Two spinless fermions on a ring with a barrier

Two spinless fermions (ħ = m = 1) move in the continuum on a ring of circumference 16, with −8 ≤ x ≤ 8, in the potential v(x) = χ[−0.5, 0.5], where χ is 1 on its interval and 0 elsewhere. They have the Rydberg-dressed repulsion w(r) = 2/[1 + r⁶] along the chord r = (16/π)|sin(πΔx/16)|. E is the lowest level without flux. What does a flux Φ of half a quantum do?

Bounds, including those on one-particle levels, are rounded outwards (lower ones down, upper ones up). Gaps come from the printed numbers.

The lowest one-particle levels are:
Φ | orbital | free wavenumber | energy to first order in v | certified at least
0 | 1 | 0 | 0 + 0.06250 | 0.01644
0 | 2, 3 | ±(1/8)π | 0.07711 + 0.06250 ± 0.06091 | 0.07845, 0.14821
0 | 4, 5 | ±(1/4)π | 0.30843 + 0.06250 ± 0.05627 | 0.31373, 0.41292
0 | 6, 7 | ±(3/8)π | 0.69396 + 0.06250 ± 0.04901 | 0.70557, 0.81335
½ | 1, 2 | ±(1/16)π | 0.01928 + 0.06250 ± 0.06210 | 0.01961, 0.06581
½ | 3, 4 | ±(3/16)π | 0.17349 + 0.06250 ± 0.05895 | 0.17650, 0.26381
Dropping w gives E ≥ 0.01644 + 0.07845 = 0.09489.

A preliminary trial state gives E ≤ 0.11. Bazley's inequality w ≥ P[P(w + c)⁻¹P]⁻¹P − c holds for any projection P and shift c > 0. If P keeps the orbital products with energy under the cutoff 0.11 + c, all others stay at or above 0.11, and a finite matrix gives the bound. For the orbitals (1,2) alone, ⟨w⟩ ≈ 0.272 − 0.260 ≈ 0.012 would become 1/9.735 − 0.1 ≈ 0.003 at c = 0.1. The cutoff 0.21 keeps (1,2) and (1,3), where 1/(w + 0.1) ≈ [[9.735, 0], [0, 9.579]]. From unrounded entries and orbital energies, H becomes [[0.0976, 0], [0, 0.1691]], which gives 0.097. The best trial state's main configurations in the first eight orbitals have these uncertified weights.
orbitals | energy | in that matrix's lowest state | in the best trial state
(1,2) | 0.01644 + 0.07845 = 0.09489 | 1.0000 | 0.9924
(2,3) | 0.07845 + 0.14821 = 0.22666 | left out | 0.0047
(3,4) | 0.14821 + 0.31373 = 0.46194 | left out | 0.0011
(4,5) | 0.31373 + 0.41292 = 0.72665 | left out | 0.0004
(2,5) | 0.07845 + 0.41292 = 0.49137 | left out | 0.0004
(1,4) | 0.01644 + 0.31373 = 0.33017 | left out | 0.0003
(5,6) | 0.41292 + 0.70557 = 1.11849 | left out | 0.0002
all others | – | under 0.0005 | 0.0005

Rayleigh–Ritz gives upper bounds, and gaps are relative to w's effect, 0.00700.
c | cutoff | states | lower | upper | gap | time
0.1 | 0.21 | 2 | 0.0976 | 0.1066 | 129% | 40 ms
0.3 | 0.41 | 5 | 0.0991 | 0.1049 | 83% | 40 ms
1 | 1.11 | 17 | 0.1009 | 0.1034 | 36% | 40 ms
3 | 3.11 | 56 | 0.10174 | 0.10221 | 6.7% | 50 ms
10 | 10.11 | 195 | 0.1018805 | 0.1018904 | 0.14% | 0.098 s
At the fixed cutoff 3.11, c = 0.15 gives 0.09976, c = 1.5 gives 0.10143, c = 3 gives 0.10174 and c = 3.3 gives only the omitted states' 3.11 − 3.3 = −0.19. Altogether 0.1018805 ≤ E ≤ 0.1018904.

The same method encloses the other state.
state | bound without w | main orbitals and weight | lower | upper | minus E
lowest level at Φ = ½ | 0.08542 | (1,2), 99% | 0.092658 | 0.092671 | [−0.0092324, −0.0092095]
The flux lowers the ground state by between 0.0092095 and 0.0092324.

Other repulsions give:
w | ground state at Φ = 0 | at Φ = ½ | shift
0.2/[1 + r⁶] | [0.09599, 0.09600] | [0.08655, 0.08656] | [−0.00945, −0.00943]
0.5/[1 + r⁶] | [0.09738, 0.09739] | [0.08798, 0.08800] | [−0.00941, −0.00938]
1/[1 + r⁶] | [0.09923, 0.09925] | [0.08990, 0.08992] | [−0.00935, −0.00931]
3/[1 + r⁶] | [0.10374, 0.10376] | [0.09460, 0.09462] | [−0.00916, −0.00912]